Ground-state bootstrap of a Kerr oscillator and one linear mode with one-photon driving

Bosonic modes a and b have, with no cut-off on the number of quanta,
  H = a†²a² + 4b†b − 2(b† + b) − 0.5(a†²b + b†a²) + (a†b†a + a†ab).
Bound its lowest eigenvalue E₀ on both sides.

Bounds, including derived ones, are rounded outwards (lower ones down, upper ones up). Widths and growth factors come from the printed numbers, and keep two significant digits.

Means are taken in a ground state, averaged over a → −a and complex conjugation, so they are real. The equations of motion are
  [a, H] = 2a†a² − a†b + b†a + ab
  [b, H] = a†a − 0.5a² + 4b − 2
Stationarity, ⟨[O, H]⟩ = 0, gives
  O = b: −0.5⟨a²⟩ + ⟨a†a⟩ + 4⟨b⟩ − 2 = 0
  O = a²: 4⟨a†a³⟩ + 2⟨a²b⟩ + 2⟨b†a²⟩ − 2⟨a†ab⟩ + 2⟨a²⟩ − ⟨b⟩ = 0
  O = b²: −⟨a²b⟩ + 2⟨a†ab⟩ + 8⟨b²⟩ − 4⟨b⟩ = 0
  O = b†a²: 4⟨a†b†a³⟩ − ⟨a†a³⟩ + 0.5⟨a†²a²⟩ + 2⟨b†a²b⟩ + 2⟨b†²a²⟩ − 2⟨a†b†ab⟩ − 2⟨b†a²⟩ + 2⟨a²⟩ − ⟨b†b⟩ = 0
  O = a†ab: −0.5⟨a†a³⟩ + ⟨a†²a²⟩ + ⟨b†a²b⟩ − ⟨b†²a²⟩ + 4⟨a†ab⟩ − ⟨a†a⟩ = 0
No operator lowers the ground energy, so ⟨O†[H, O]⟩ ≥ 0:
  O = a: −2⟨a†²a²⟩ + ⟨b†a²⟩ − 2⟨a†ab⟩ ≥ 0
  O = a†: 2⟨a†²a²⟩ − ⟨b†a²⟩ + 2⟨a†ab⟩ + 4⟨a†a⟩ + 2⟨b⟩ ≥ 0
  O = b: 0.5⟨b†a²⟩ − ⟨a†ab⟩ − 4⟨b†b⟩ + 2⟨b⟩ ≥ 0
  O = b†: −0.5⟨b†a²⟩ + ⟨a†ab⟩ + 4⟨b†b⟩ − 2⟨b⟩ + 4 ≥ 0
  O = a†a: 2⟨b†a²⟩ ≥ 0
  O = a†b: 2⟨a†²b†a²b⟩ + 0.5⟨a†b†a³⟩ − ⟨a†²a²b⟩ − ⟨b†²a²b⟩ + 2⟨a†b†ab²⟩ + 0.5⟨b†a²⟩ + 2⟨b†b²⟩ − 4⟨b†b⟩ + 2⟨b⟩ ≥ 0

By themselves, squares O†O with O above weight 2 add nothing, since their leading terms can't cancel. They count in the rows that impose both ⟨O†O⟩ ≥ 0 and ⟨O†[H, O]⟩ ≥ 0. The weights are 1 for a and 2 for b. The table has the least and greatest ⟨H⟩ that the constraints allow, for all O up to a weight, from exactly checked semidefinite duals. The width between them is relative to 0.0370, the best upper bound's gain over the best coherent state, whose energy is about −1.

constraints | free moments | lower | upper | width | seconds
squares only | 11 | −1.0402 | none | — | 0.02
both, weight 2 | 10 | −1.0402 | −1.0160 | 0.65 | 0.05
both, weight 3 | 25 | −1.0402 | −1.0160 | 0.65 | 0.4
both, weight 4 | 40 | −1.036999949 | −1.03699944 | 1.4×10⁻⁵ | 0.3
both, weight 5 | 70 | −1.0369999165 | −1.036999877 | 1.1×10⁻⁶ | 5

A trial state with 30 oscillator states a mode gives E₀ ≤ −1.0369999156. With constraints left out at weight 4, each bound's distance from the opposite end of the best interval, [−1.0369999165, −1.0369999156], grows by the factor in brackets:

restriction | lower | upper
O above weight 2 only annihilates | −1.0402 (×96000) | −1.0160 (×44000)
O above weight 2 has at most one creation operator | −1.0370016 (×50) | −1.036935 (×140)
no O above weight 2 mixes modes | −1.0384 (×42000) | −1.0224 (×31000)
⟨O†[H, O]⟩ ≥ 0 only to weight 3, stationarity kept | −1.037033 (×990) | −1.03686 (×290)
⟨O†O⟩ only to weight 3 | −1.037011 (×330) | −1.036958 (×88)

With ⟨H⟩ at most the trial state's energy, the constraints bound other means, beside uncertified values.

mean of | certified at weight 4 | an optimum with squares only
a†a | [0.02327, 0.02328] | 0.025
b†b | [0.26364, 0.26365] | 0.27
a†²a² | [0.02335, 0.02336] | 0.031
a†² + a² | [0.29351, 0.29352] | 0.32
a†b†ab | [0.001251, 0.001252] | not fixed

The best coherent state, rounded to a = 0 and b = 0.5, gives E₀ ≤ −1.0000. On the Fock states |0, 0⟩, |0, 1⟩, |0, 2⟩, |0, 3⟩, |2, 0⟩,
  H = [0, −2, 0, 0, 0; −2, 4, −2√2, 0, −0.5√2; 0, −2√2, 8, −2√3, 0; 0, 0, −2√3, 12, 0; 0, −0.5√2, 0, 0, 2],
and the vector (1, 0.52, 0.18, 0.05, 0.12) gives E₀ ≤ −1.0309. The ratio ⟨a†²a²⟩/⟨a†a⟩² is in [43.084, 43.140], so the quanta are bunched. The variance of i(a† − a) is in [0.7530, 0.7531], below the vacuum's 1. The covariance of a†a and b†b is negative, in [−0.004887, −0.004882].